From density inequalities to an energy bound: Gd¹⁴⁺

Gd¹⁴⁺ (tin-like gadolinium) has 50 electrons and a fixed nucleus, with H = Σᵢ(−½∇ᵢ² − 64/rᵢ) + W (continuum, nonrelativistic, atomic units), where W sums 1/rᵢⱼ over 1225 pairs. A state with density ρ has kinetic energy T ≥ K∫ρ^(5/3) with K = 2.235 (Lieb–Thirring, with Frank, Hundertmark, Jex and Nam's constant), and ⟨W⟩ ≥ D(ρ) − C∫ρ^(4/3) with C = 1.68 (Lieb–Oxford), where D is the Hartree energy. Use them to bound Gd¹⁴⁺'s lowest energy E.

Bounds are rounded outwards (lower ones down, upper ones up). Gaps and percentages come from the printed numbers.

The Hartree–Fock determinant [Kr] 4d¹⁰ 4f⁴ ⁵I gives E ≤ −10761. It has T = 10762 against K∫ρ^(5/3) = 7952, and a repulsion 228 below its Hartree energy against the allowance C∫ρ^(4/3) = 494 (ρ spherically averaged). So Lieb–Thirring gives away 2810, or 26% of T, and Lieb–Oxford 266.

Without W, Lieb–Thirring gives E ≥ −1.471 × 64² × 50^(1/3) ≥ −22198, where the exact shells give −64²(2/2 + 8/8 + 18/18 + 22/32) ≥ −15104. To keep W, use D(ρ) ≥ ∫Vρ − D(σ), which drops D(ρ − σ) ≥ 0. Here σ is a sum of Gaussians of charges q and radii a, with the potential V = Σq erf(r/a)/r. Then E ≥ 50μ − D(σ) + ∫min[Kρ^(5/3) − Cρ^(4/3) − (64/r − V + μ)ρ], minimized over ρ at each point. With (q, a) = (0.91, 0.008), (5.2, 0.038), (16.4, 0.12), (27.4, 0.35) and μ = −16, E ≥ −16770. That is still 1666 below the bare shells.

Instead, apply Lieb–Thirring only to a share ε of T, just to tame the concave term, and keep the rest exact. As f(ρ) = εKρ^(5/3) − Cρ^(4/3) ≥ −C²ρ/(4εK), that costs about εT + 50C²/(4εK) = 10762ε + 15.8/ε, which suggests ε ≈ 0.038. The full bound is best at ε = 0.037, which leaves 50 electrons in h = −0.4815∇² − 64/r + V − C²/(0.148K), a shift of about 8.53. Then (q, a) = (1.3, 0.014), (5.3, 0.055), (17.2, 0.16), (25.9, 0.51) gives D(σ) ≤ 3733.21 (the unrounded sum of self-energies near 48.2, 204, 738, 525 and cross terms near 137, 157, 74.5, 608, 302, 940) and, per electron, the lower bounds 1s² −1793.96, 2s² −298.35, 2p⁶ −284.03, 3s² −79.70, 3p⁶ −73.43, 3d¹⁰ −61.76, 4s² −29.94, 4p⁶ −27.51, 4d¹⁰ −23.22, 5s² −18.01, 4f² −17.99, so E ≥ −7635.52 − 3733.21 ≥ −11369.

A better line under f is a tangent to its convex envelope g, taken at the local value of σ: f(ρ) ≥ g(σ) + g′(σ)(ρ − σ). For ε = 0.053, g = f above ρ = (C/(2εK))³ = 357, where the determinant has about 12 electrons. Now h = −0.4735∇² − 64/r + V + g′(σ), with (q, a) = (0.16, 0.0069), (1.3, 0.016), (5.5, 0.058), (16.7, 0.16), (26.3, 0.5). The tables give its terms at a few radii (adding V's parts as rounded), and then its filled levels beside the unscreened ones.

r | σ | V | g′(σ)
0.01 | 55000 | 15 + 81 + 106 + 118 + 59 = 379 | 200
0.02 | 17200 | 8 + 60 + 103 + 117 + 59 = 347 | 73.7
0.05 | 3110 | 3 + 26 + 85 + 114 + 59 = 287 | 9.37
0.1 | 791 | 2 + 13 + 54 + 104 + 59 = 232 | −3.83
0.2 | 186 | 0.8 + 6.5 + 27.5 + 77.1 + 56.3 = 168.2 | −5.96
0.5 | 13.9 | 0.3 + 2.6 + 11.0 + 33.4 + 44.3 = 91.6 | −5.96
1 | 0.692 | 0.2 + 1.3 + 5.5 + 16.7 + 26.2 = 49.9 | −5.96

subshell | electrons | −64²/(1.894n²) | determinant's orbital energy | level ≥
1s | 2 | −2163 | −1758 | −1716.63
2s | 2 | −541 | −293 | −288.79
2p | 6 | −541 | −279 | −276.76
3s | 2 | −240 | −74.3 | −75.81
3p | 6 | −240 | −67.9 | −70.21
3d | 10 | −240 | −56.1 | −59.50
4s | 2 | −135 | −23.2 | −26.80
4p | 6 | −135 | −20.6 | −24.54
4d | 10 | −135 | −15.9 | −20.43
5s | 2 | −86.5 | empty | −15.22
4f | 2 | −135 | −10.6 | −15.20

With D(σ) ≤ 3798.60 (the unrounded sum of self-energies near 1.48, 42.1, 208, 695, 552 and cross terms near 13.5, 17.0, 18.8, 9.50, 134, 152, 77.1, 609, 324, 944) and ∫[σg′(σ) − g(σ)] ≤ 158.16, E ≥ −7305.26 − 3798.60 − 158.16 ≥ −11263. Other shares, with σ refitted, give:

ε | constant shift: E ≥ | tangent: E ≥ | gain
0.01 | −12222 | −12222 | none
0.03 | −11390 | −11344 | 46
0.1 | −11866 | −11345 | 521
0.2 | −13251 | −11651 | 1600

Evaluating each step in the determinant splits the gap (uncertified):

step | constant, ε = 0.037 | tangent, ε = 0.053
Lieb–Oxford | 266 | 266
Lieb–Thirring on εT | 104 | 149
replacing f by a line | 227 | 78
D(ρ − σ) | 1 | 1
the rest (orbital relaxation, mesh and rounding) | 10 | 8

The pointwise, constant and tangent bounds miss the determinant by 56%, 5.7% and 4.7% of its energy. In the last, Lieb–Oxford causes 53% of the gap. The bound −11263 closes 88% of the bare shells' gap. Onsager's smearing, which needs no share of T, gives the best bound, E ≥ −10977. The pointwise, constant and tangent bounds took 0.5, 1 and 7 seconds, but the constant one started from the σ of Onsager's bound, which took 4.